Proving the ground-state spin of a dimer of σ-bonded four-orbital ions with five electrons as the crystal field varies

The cluster has eight orbitals and five electrons, with model parameters in eV:
- ion A: orbitals σ, a, b and c at ε = 0, with a, b and c raised by 0.5; U = 3, J = 0.7
- ion B: orbitals σ, a, b and c at ε = −2, with a, b and c raised by 0.5; U = 3, J = 0.7
Each atom has Σ εᵢnᵢ + U Σ nᵢ↑nᵢ↓, plus Kanamori's (U − 5J/2)nᵢnⱼ − 2J Sᵢ·Sⱼ + J(c†ᵢ↑c†ᵢ↓cⱼ↓cⱼ↑ + h.c.) for each pair of its orbitals. The hopping −t Σσ (c†ᵢσ cⱼσ + h.c.) has t = 0.4 for A(σ)–B(σ).

Let H(λ) be this Hamiltonian with λ eV added to the levels of A(c) and B(c). E(S) is the finite model's lowest energy with five electrons and total spin S. Which spin is lowest at each point of 0 ≤ λ ≤ 1?

Lower bounds are rounded down (after a tiny safety margin that can shift even round values), intervals where the spin is proved are rounded inwards, and those that contain a crossing outwards. Percentages come from the printed intervals.

Values on a grid prove nothing in between, but each E is a minimum of functions linear in λ, and so is concave. It therefore lies above the chord through any two lower bounds, between their points, and below the straight line ⟨H(λ)⟩ of any one trial state, whose slope is that state's occupation of the raised orbitals. The lower bounds below come from verified Cholesky factorizations (the numbers of multiplets are 1008 for S = 1/2 and 504 for S = 3/2; 1.5 s in all), and the lines from the lowest state at each point, rounded upwards.

λ | E(1/2) ≥ | line above E(1/2) | E(3/2) ≥ | line above E(3/2) | other spins ≥
0 | −1.0114 | −1.0113 + 1.4355λ | −1.2312 | −1.2311 + 1.0019λ | −1.1001
0.24 | −1.0112 | −1.0113 + 0.001λ | −0.9908 | −1.2311 + 1.0014λ | −0.9001
0.3 | −1.0111 | −1.0113 + 0.001λ | −0.9729 | −0.9729 + 0.0007λ | −0.9001
0.5 | −1.0109 | −1.0112 + 0.0009λ | −0.9727 | −0.9729 + 0.0006λ | −0.9001
1 | −1.0106 | −1.0111 + 0.0006λ | −0.9725 | −0.9728 + 0.0005λ | −0.9001

Between λ = 0 and 0.24, the chord under E(1/2) minus the line −1.2311 + 1.0019λ above E(3/2) goes from 0.2197 to −0.020556, which gives S = 3/2 from 0 up to 0.219. Between λ = 0.24 and 0, the chord under E(3/2) minus the line −1.0113 + 0.001λ above E(1/2) goes from 0.02026 to −0.2199, which gives S = 1/2 from 0.24 down to 0.21976. The points were chosen one at a time, each near the middle of a long stretch that was still open. Using every interval's chords and the lines from its two ends, they decide this much:

point added | proved | share of the range left open
0 and 1 | S = 3/2 on (0, 0.16); S = 1/2 on (0.86, 1) | 70%
0.5 | S = 3/2 on (0, 0.21); S = 1/2 on (0.43, 1) | 22%
0.3 | S = 3/2 on (0, 0.219); S = 1/2 on (0.256, 1) | 3.7%
0.24 | S = 3/2 on (0, 0.21957); S = 1/2 on (0.21976, 1) | 0.019%

The quartet and the doublet cross somewhere in 0.21957 ≤ λ ≤ 0.21976. At λ = 0.24 their lines' slopes are 1.0014 and 0.001, so raising λ favours the doublet.